20 bosons in a double well with repulsion: bounds from sums of squares

20 bosons share two modes, with hopping 0.3 and on-site interaction U = 1. S_z is half the population difference, and a constant is dropped. On the 21 states of S = 10, with [S_x, S_y] = iS_z,
H = S_z² − 0.6 S_x.
Bound the lowest eigenvalue E.

Bounds are rounded outwards (lower ones down, upper ones up). Gaps and percentages come from the printed numbers, unless stated otherwise.

A coherent state along the unit vector n has ⟨S_x²⟩ = 95 n_x² + 5, so ⟨H⟩ = 95 n_z² − 6 n_x + 5. At n = (1, 0, 0), E ≤ −1.00. At the unrounded minimum the curvatures of ⟨H⟩/S are 0.6000 and 19.60, so harmonic fluctuations would lower its −1.000 by (√19.60 − √0.6000)²/4, to −4.335 (uncertified). With m the projection on the unrounded best n, the states m = 9 and 8 lie 10.1 and 19.2 above m = 10, and |⟨10|H|8⟩| ≈ 6.89. Mixing m ≥ 8 gives E ≤ −3.217, m ≥ 6 gives E ≤ −3.964, m ≥ 2 gives E ≤ −4.444 and m ≥ −6 gives E ≤ −4.568.

Berezin–Lieb. H is an integral over coherent-state projectors, which resolve the identity, of a function found by S_x → 11 n_x and S_x² → 11·11.5 n_x² − 5.5. So E is at least that function's minimum on the sphere. The function is 126.5 n_z² − 6.6 n_x − 5.5. Adding 3.289 (n² − 1) and completing squares, E ≥ −5.5 − 3.289 − 3.3²/3.289 ≥ −12.11.

Real squares. Adding 0.03 times the Casimir S_x² + S_y² + S_z² = 110 gives H + 3.3 = 0.03 S_x² + 0.03 S_y² + 1.03 S_z² − 0.6 S_x. Completing each square, E ≥ −3.3 − 0.3²/0.03 ≥ −6.30. Equality would need the sharp values S_x = 10, S_y = 0 and S_z = 0, against ΔS_y ΔS_z ≥ |⟨S_x⟩|/2 = 5.

Complex squares are positive too, and bring in the commutators:
A = 0.025 S_x − 0.22, A†A = 0.000625 S_x² − 0.011 S_x + 0.0484,
B = 1.025 S_z − 0.16 iS_y, B†B = 0.0256 S_y² + 1.050625 S_z² − 0.164 S_x.
With 0.025 times the Casimir,
H + 2.75 = 0.025 S_x² + 0.025 S_y² + 1.025 S_z² − 0.6 S_x = A†A/0.025 + B†B/1.025 + r S_y² − 0.22²/0.025,
where r = 0.025 − 0.16²/1.025 ≈ 2.4×10⁻⁵ > 0. So E ≥ −2.75 − 0.22²/0.025 ≥ −4.69.

Diagonalization gives E ≤ −4.56983, which is about 3.57 below the best coherent state's −1.000. Gaps are shares of that 3.57. The ground state's unrounded moments give ⟨A†A/0.025⟩ ≈ 0.095, ⟨B†B/1.025⟩ ≈ 0.020 and ⟨r S_y²⟩ ≈ 0.00061. The harmonic estimate is too high by 6.6%. The best sums of squares of polynomials of degree d in the spin give these bounds, beside the (uncertified) moments of their dual solutions. Each row has its own certificate, which isn't printed, so d = 1 can beat the rounded squares above.
d | operators | E ≥ | gap | ⟨S_x²⟩ | ⟨S_y²⟩ | ⟨S_z²⟩ | ⟨S_x⟩ | time
1 | 4 | −4.68458 | 3.2% | 80.38 | 28.93 | 0.69 | 8.97 | 20 ms
2 | 9 | −4.57207 | 0.063% | 84.07 | 25.13 | 0.80 | 8.96 | 60 ms
3 | 16 | −4.56986 | 0.00084% | 84.13 | 25.06 | 0.81 | 8.96 | 0.1 s
exact | – | −4.56984 | – | 84.13 | 25.06 | 0.81 | 8.96 | –

For other spins, with the linear terms multiplied by S/10, the energy, that scale and each method's gap are below. The row S = 10 uses the figures above, and the others unrounded ones.
S | E ≤ | scale | Berezin–Lieb | real squares | d = 1 | d = 2
5/2 | 0.01 | 0.870 | 262% | 52% | 16% | 11%
5 | −0.80 | 1.81 | 221% | 47% | 5.7% | 0.33%
10 | −4.56 | 3.57 | 211% | 48% | 3.2% | 0.063%
20 | −21.11 | 7.11 | 206% | 49% | 1.7% | ≤0.01%
40 | −90.19 | 14.2 | 203% | 49% | 0.84% | ≤0.01%